Lattice gas on the A15 lattice, with a hard core, V₂, V₃ and ε_A

The infinite A15 lattice has sites (0,0,0), (2,2,2) of type A and (0,2,−1), (2,−1,0), (2,1,0), (0,2,1), (−1,0,2), (1,0,2) of type B, repeated with periods (4,0,0), (0,4,0) and (0,0,4), with metric R² = x² + y² + z². Each site has an occupation n = 0 or 1, and H = Σ V nᵢnⱼ, counting each pair once, with couplings labelled by symmetry class. No two particles may form a pair of class 1. A particle also costs ε_A on type A.

class | R² | example | pairs per site
1 | 4 | (2,−1,0) to (2,1,0), B–B | 3/4
2 | 5 | (0,0,0) to (2,1,0), A–B | 3
3 | 6 | (2,1,0) to (0,2,1), B–B | 3

Bound the least energy per site E₀ at each density θ from 0 to close packing, for (V₂, V₃, ε_A) = (1, 1, 0), (3, 1, 0), (4, 1, 4), (20, 16, 3) and (8, 6, 3).

With spatial averages θ = ⟨n⟩ and P = ⟨nᵢnⱼ⟩, the energy per site is E = 3V₂P₂ + 3V₃P₃ + (1/4)ε_A θ_A. An inequality that holds in every state of a small cluster can be averaged over all the cluster's symmetry images. That makes it a linear constraint on these moments in any configuration, periodic or not. Below, a, b, c, … are the values on a cluster's sites, in order, and brackets give the classes of their pairs. Coexisting domains of two structures attain the chord between their points (θ, E). Kanamori's method proves a chord to be E₀ by writing E minus the chord as a sum of nonnegative terms. Overall θ = (θ_A + 3θ_B)/4.

For (1, 1, 0), E = 3P₂ + 3P₃. A search of periodic cells suggests these structures, with moments (θ_A, θ_B, P₂, P₃):
I: the empty lattice; (0, 0, 0, 0); θ = 0, E = 0
II: particles on type A and vacancies on type B; (1, 0, 0, 0); θ = 1/4, E = 0
III: particles only at (1,0,−2), (2,2,−2), (−2,−1,0), (0,0,0), (4,0,0), (0,4,0), (2,5,0), (0,2,1), (2,−2,2), (3,0,2), (−2,2,2), (2,2,2), (0,−2,3), (0,0,4), with periods (4,4,4), (4,−4,4), (−4,4,4) (32-site cell, space group I-43d); (1, 1/4, 1/4, 0); θ = 7/16, E = 3/4
IV: vacancies only where x − y − z ≡ 3 mod 4 (8-site cell, space group R32); (1, 1/2, 1/2, 1/4); θ = 5/8, E = 9/4

Chord I–II is exact, as E = 3P₂ + 3P₃ ≥ 0.
On the tetrahedron a (2,−1,0), b (0,0,0), c (2,1,0), d (1,0,2) [types BABB; ac excluded; ab, bc, bd in class 2; ad, cd in 3], the integer N = a+b+c+d has ⟨N⟩ = θ_A + 3θ_B and ⟨N²⟩ = θ_A + 3θ_B + 6P₂ + 4P₃, so (N−1)(N−2) ≥ 0 gives L₁ = 1 − θ_A − 3θ_B + 3P₂ + 2P₃ ≥ 0.
Chord II–III is exact, as E − (4θ − 1) = L₁ + P₃ ≥ 0.
On the triangle a (2,−1,0), b (0,0,0), c (2,1,0) [types BAB; ac excluded; ab, bc in 2], (a+b+c−1)(a+b+c−2) ≥ 0 gives L₂ = 1 − θ_A − 2θ_B + 2P₂ ≥ 0.
On the tetrahedron a (2,−1,0), b (2,1,0), c (1,0,2), d (3,0,2) [types BBBB; ab, cd excluded; ac, ad, bc, bd in 3], N = a+b+c+d has ⟨N⟩ = 4θ_B and ⟨N²⟩ = 4θ_B + 8P₃, so (N−1)(N−2) ≥ 0 gives L₃ = 1 − 4θ_B + 4P₃ ≥ 0.
Chord III–IV is exact, as E − (8θ − 11/4) = (3/2)L₂ + (3/4)L₃ + (1/2)(1 − θ_A) ≥ 0.
On (2,−1,0), (2,1,0) [types BB; excluded], L₄ = ⟨(1−a)(1−b)⟩ = 1 − 2θ_B ≥ 0.
Also 5/8 − θ = (3/8)L₄ + (1/4)(1 − θ_A), so IV is close-packed.

So at chemical potential μ the ground state has θ = 1/4 for 0 < μ < 4 and θ = 7/16 for 4 < μ < 8. A linear program at fixed θ also bounds E₀, starting from the range that the one-site moments leave each term alone (Fréchet's inequalities). The table gives its bound at the θ of II, III and IV as larger clusters are admitted, and the worst gap there, relative to |E| = 9/4 of IV.

θ | 1/4 | 7/16 | 5/8 | gap
each term alone (Fréchet) | 0 | 0 | 3/2 | 33%
plus L on ≤ 2 sites | 0 | 0 | 3/2 | 33%
plus L on ≤ 3 sites | 0 | 3/8 | 3/2 | 33%
plus L on ≤ 4 sites | 0 | 3/4 | 9/4 | 0

For (3, 1, 0), E = 9P₂ + 3P₃. The candidates are:
I: θ = 0, E = 0
II: θ = 1/4, E = 0
V: particles only where x − y − z ≡ 3 mod 4 (8-site cell, space group R32); (0, 1/2, 0, 1/4); θ = 3/8, E = 3/4
IV: θ = 5/8, E = 21/4

Chord I–II is exact, as E = 9P₂ + 3P₃ ≥ 0.
Chord II–V is exact, as E − (6θ − 3/2) = (3/2)L₁ + (9/2)P₂ ≥ 0.
Chord V–IV is exact, as E − (18θ − 6) = (9/2)L₂ + (3/4)L₃ + (3/4)L₄ ≥ 0.
So θ = 1/4 for 0 < μ < 6 and θ = 3/8 for 6 < μ < 18. At θ = 5/8 the linear program's bound, with Fréchet's inequalities always kept, drops from 21/4 to 9/2 without L₃ and 99/20 without L₄. No other single L matters there.

For (4, 1, 4), E = θ_A + 12P₂ + 3P₃. The candidates are:
I: θ = 0, E = 0
VI: particles only at (1,0,−2), (−2,−1,0), (2,5,0), (0,2,1), (3,0,2), (0,−2,3), with periods (4,4,4), (4,−4,4), (−4,4,4) (32-site cell, space group I-43d); (0, 1/4, 0, 0); θ = 3/16, E = 0
V: θ = 3/8, E = 3/4
IV: θ = 5/8, E = 31/4

Chord I–VI is exact, as E = θ_A + 12P₂ + 3P₃ ≥ 0.
Chord VI–V is exact, as E − (4θ − 3/4) = (3/4)L₃ + 12P₂ ≥ 0.
Chord V–IV is exact, as E − (28θ − 39/4) = 6L₂ + (3/4)L₃ + 3L₄ ≥ 0.
So θ = 3/16 for 0 < μ < 4 and θ = 3/8 for 4 < μ < 28. At θ = 5/8 the linear program's bound drops from 31/4 to 7 without L₃ and 131/20 without L₄. No other single L matters there.

For (20, 16, 3), E = (3/4)θ_A + 60P₂ + 48P₃. The candidates are:
I: θ = 0, E = 0
VI: θ = 3/16, E = 0
II: θ = 1/4, E = 3/4
III: θ = 7/16, E = 63/4
IV: θ = 5/8, E = 171/4

Chord I–VI is exact, as E = (3/4)θ_A + 60P₂ + 48P₃ ≥ 0.
On a (−1,0,−2), b (1,0,−2), c (0,2,−1), d (−2,−1,0), e (2,−1,0), f (0,0,0), g (−2,1,0), k (2,1,0), l (0,2,1), m (−1,0,2), o (1,0,2) [types BBBBBABBBBB], add these lines, whose means follow the arrows:
  −6f → −6θ_A
  −2(a + b + m + o) − 4(c + g + k + l) → −24θ_B
  4(cf + fg + fk + fl) + 3(df + ef) + 2(af + bf + fm + fo) → 30P₂
  4(ad + be + cg + ck + dm + eo + gl + kl) + 2(ac + ag + bc + bk + gm + ko + lm + lo) → 48P₃
  2(cd + ce + dl + el) − 2(ae + bd + do + em) → 0, in a further class 6, with R² = 14
  2(am + bo + gk) − 6de → 0, in a further class 7, with R² = 16
Over 486 allowed states the least sum is −6, so L₅ = 1 − θ_A − 4θ_B + 5P₂ + 8P₃ ≥ 0.
Chord VI–II is exact, as E − (12θ − 9/4) = (9/4)L₅ + (195/4)P₂ + 30P₃ ≥ 0.
On a (0,2,−1), b (0,0,0), c (−2,1,0), d (2,1,0), e (0,2,1), f (−1,0,2), g (1,0,2) [types BABBBBB], add:
  −2b → −2θ_A
  −(a + c + d + f + g) − 2e → −7θ_B
  2be + ab + bc + bd + bf + bg → 7P₂
  ac + ad + ce + cf + de + dg + ef + eg → 8P₃
Over 72 allowed states the least sum is −2, so L₆ = 2 − 2θ_A − 7θ_B + 7P₂ + 8P₃ ≥ 0.
Chord II–III is exact, as E − (80θ − 77/4) = 14L₁ + (1/4)L₂ + (5/2)L₆ ≥ 0.
Chord III–IV is exact, as E − (144θ − 189/4) = 30L₂ + 12L₃ + (21/4)(1 − θ_A) ≥ 0.
So θ = 3/16 for 0 < μ < 12, θ = 1/4 for 12 < μ < 80 and θ = 7/16 for 80 < μ < 144. At θ = 5/8 the linear program's bound drops from 171/4 to 123/4 without L₃. No other single L matters there.

For (8, 6, 3), E = (3/4)θ_A + 24P₂ + 18P₃. The candidates are:
I: θ = 0, E = 0
VI: θ = 3/16, E = 0
II: θ = 1/4, E = 3/4
VII: particles only at (1,0,−6), (2,1,−4), (0,2,−3), (4,2,−3), (3,0,−2), (1,4,−2), (2,−3,0), (0,0,0), (−6,1,0), (6,1,0), (−2,3,0), (2,3,0), (2,7,0), (0,−6,1), (4,−2,1), (−4,2,1), (4,2,1), (0,6,1), (1,−4,2), (−3,0,2), (3,0,2), (7,0,2), (−3,4,2), (1,4,2), (0,−2,3), (0,2,3), (2,−3,4), (−2,1,4), (2,1,4), (1,0,6), (0,2,7), (2,2,10), with periods (4,4,4), (8,0,−8), (0,8,−8) (96-site cell, space group P321); (1/12, 5/12, 0, 1/6); θ = 1/3, E = 49/16
V: θ = 3/8, E = 9/2
III: θ = 7/16, E = 27/4
IV: θ = 5/8, E = 69/4

Chord I–VI is exact, as E = (3/4)θ_A + 24P₂ + 18P₃ ≥ 0.
Chord VI–II is exact, as E − (12θ − 9/4) = (9/4)L₅ + (51/4)P₂ ≥ 0.
On a (2,−1,0), b (0,0,0), c (2,1,0), d (0,2,1), e (1,0,2), f (3,0,2), g (2,2,2) [types BABBBBA], add:
  −(b + g) → −2θ_A
  −(a + d + f) − 2(c + e) → −7θ_B
  ab + bc + bd + be + cg + dg + eg + fg → 8P₂
  2ce + ae + af + cd + cf + de → 7P₃
Over 72 allowed states the least sum is −2, so L₇ = 2 − 2θ_A − 7θ_B + 8P₂ + 7P₃ ≥ 0.
Chord II–VII is not proved: E − ((111/4)θ − 405/64) = (45/16)L₁ + (9/64)L₃ + (27/16)L₇ + (33/16)P₂ ≥ 0 falls 9/64 short, at moments (1/8, 3/8, 0, 1/8) for which no structure was found.
Chord VII–V is exact, as E − ((69/2)θ − 135/16) = (63/8)L₁ + (9/16)L₃ + (3/8)P₂ ≥ 0.
Chord V–III is exact, as E − (36θ − 9) = (15/2)L₁ + (3/4)L₂ + (3/4)L₃ ≥ 0.
Chord III–IV is exact, as E − (56θ − 71/4) = 12L₂ + (9/2)L₃ + (5/4)(1 − θ_A) ≥ 0.
So θ = 3/16 for 0 < μ < 12, θ = 3/8 for 69/2 < μ < 36 and θ = 7/16 for 36 < μ < 56. This leaves out the structures next to an unproved chord. At θ = 5/8 the linear program's bound drops from 69/4 to 51/4 without L₃. No other single L matters there.

The searches whose results were kept took 2 s.